A particle in a polyomino of 13 squares with two partitions

· · · A ·
B C D E ·
F G H I J
· K L M ·

A to M are unit squares. Walls of zero thickness stand between C and D and between D and H. Bound the lowest eigenvalue λ of the continuum −∇² in the lettered region, with ψ = 0 on its walls. How much does λ rise when one square is removed?

Bounds, including those on each rise, are rounded outwards (lower ones down, upper ones up). Gaps and rises come from the printed bounds.

Enlarging the region lowers λ, so the enclosing 5×4 box gives λ ≥ π²(1/25 + 1/16) ≥ 1.011. Rounding it into a disc of the same area 13 also lowers it (Faber–Krahn), so λ ≥ 2.4048²π/13 ≥ 1.397. Along a wall-to-wall chord of length ℓ, the kinetic energy is at least π²/ℓ² per unit probability. Summed over the axis-parallel chords through a point, 1/ℓ² is 1/25 + 1/16 = 41/400 in I; 1/25 + 1/9 = 34/225 in G; 1/16 + 1/9 = 25/144 in M; 1/9 + 1/9 = 2/9 in K; 1/25 + 1/4 = 29/100 in F and H; 1/16 + 1/4 = 5/16 in E; and no less in A, B, C, D, J and L. So λ ≥ 41π²/400 ≥ 1.011.

The inscribed 3×2 rectangle GHIKLM gives λ ≤ 13π²/36 ≤ 3.565. A better trial state mixes the normalized ground states of three rectangles, each extended by zero: u₁ on GHIKLM (3×2, level 3.565), u₂ on BCFG (2×2, level 4.935) and u₃ on AEIM (1×4, level 10.49). Where they overlap, (∫uᵢuⱼ, ∫∇uᵢ·∇uⱼ) is (0.0593, −0.353) for u₁u₂; (0.214, 0.369) for u₁u₃. These are rounded to the safe side, and ψ = 10u₁ + 3u₂ + u₃ has ∫ψ² ≥ 117.838 and ∫|∇ψ|² ≤ 397.605, so λ ≤ 3.375.

Hersch's method gives each shared edge its own number p, and adds p∫ψ² over that edge to the energy on one side and −p∫ψ² on the other, which changes nothing in total. Each square then separates into intervals with these Robin coefficients at their ends (∞ at walls), and λ is at least the lowest square's level. The table gives each interval's two coefficients and its ground state, with rounded constants and coordinates measured within the square, and adds up the exact levels, each rounded down.

square | x ends: ground state | y ends: ground state | level ≥
A | (∞, ∞): sin(πx) | (−2.7, ∞): sinh(2.67(1−y)) | 9.869 − 7.153 = 2.716
B | (∞, −0.5): sin(1.17x) | (−0.5, ∞): sin(1.17(1−y)) | 1.358 + 1.358 = 2.716
C | (0.5, ∞): sin(1.84(1−x)) | (−1.2, ∞): sinh(0.790(1−y)) | 3.373 − 0.625 = 2.748
D | (∞, −2.7): sinh(2.67x) | (∞, ∞): sin(πy) | −7.153 + 9.869 = 2.716
E | (2.7, ∞): sin(2.41(1−x)) | (−1.7, 2.7): sinh(1.67(1−y) + 0.72) | 5.819 − 2.796 = 3.023
F | (∞, −1.2): sinh(0.790x) | (∞, 0.5): sin(1.84y) | −0.625 + 3.373 = 2.748
G | (1.2, 0.2): cos(1.04x − 0.85) | (0.7, 1.2): cos(1.26y − 0.51) | 1.090 + 1.599 = 2.689
H | (−0.2, 0.1): cosh(0.352(1−x) + 0.29) | (0.2, ∞): sin(1.69(1−y)) | −0.125 + 2.851 = 2.726
I | (−0.1, 2.7): sin(1.09(1−x) + 0.39) | (0.4, 1.7): cos(1.25y − 0.31) | 1.198 + 1.557 = 2.755
J | (−2.7, ∞): sinh(2.67(1−x)) | (∞, ∞): sin(πy) | −7.153 + 9.869 = 2.716
K | (∞, −0.2): sin(1.43x) | (∞, −0.7): sin(0.921y) | 2.050 + 0.847 = 2.897
L | (0.2, 0.6): cos(0.848x − 0.23) | (∞, −0.2): sin(1.43y) | 0.718 + 2.050 = 2.768
M | (−0.6, ∞): sin(1.05(1−x)) | (∞, −0.4): sin(1.26y) | 1.108 + 1.598 = 2.706

Hence λ ≥ 2.689, set by G. Subdividing tightens this. Each row below uses the optimal p on its grid for the lower bound, and Rayleigh–Ritz with piecewise biquadratic functions for the upper one. Graded parts grow as 1:3:5:… from both ends.

parts per side | numbers p | functions | lower | upper | gap/upper | time
1 | 15 | 31 | 2.748 | 3.130 | 12% | 8 ms
2 equal | 82 | 165 | 2.889 | 3.093 | 6.6% | 20 ms
4 equal | 372 | 745 | 2.979 | 3.076 | 3.2% | 50 ms
8 equal | 1576 | 3153 | 3.025 | 3.069 | 1.4% | 0.2 s
8 graded | 1576 | 3153 | 3.042 | 3.065 | 0.75% | 0.2 s
16 graded | 6480 | 12961 | 3.0568 | 3.0634 | 0.22% | 0.8 s

The certificate's 2.689 closes 78% of the gap between Faber–Krahn's 1.397 and the upper bound 3.0634.

Removing a square can only raise λ. The same method encloses the new level, here for seven of the squares, favouring the well-occupied ones, beside the (uncertified) probability that each held before. Rises are measured from [3.0568, 3.0634].

removed | probability | lower | upper | rise
E, which cuts off A and D | 0.6% | 3.143 | 3.152 | 2.5% to 3.2%
F | 2.9% | 3.266 | 3.276 | 6.6% to 7.2%
G, which cuts off BCF | 20% | 4.099 | 4.119 | 33% to 35%
H | 24% | 4.673 | 4.680 | 52% to 54%
I, which cuts off J and ADE | 11% | 3.634 | 3.650 | 18% to 20%
L | 21% | 4.318 | 4.331 | 40% to 42%
M | 6.8% | 3.611 | 3.626 | 17% to 19%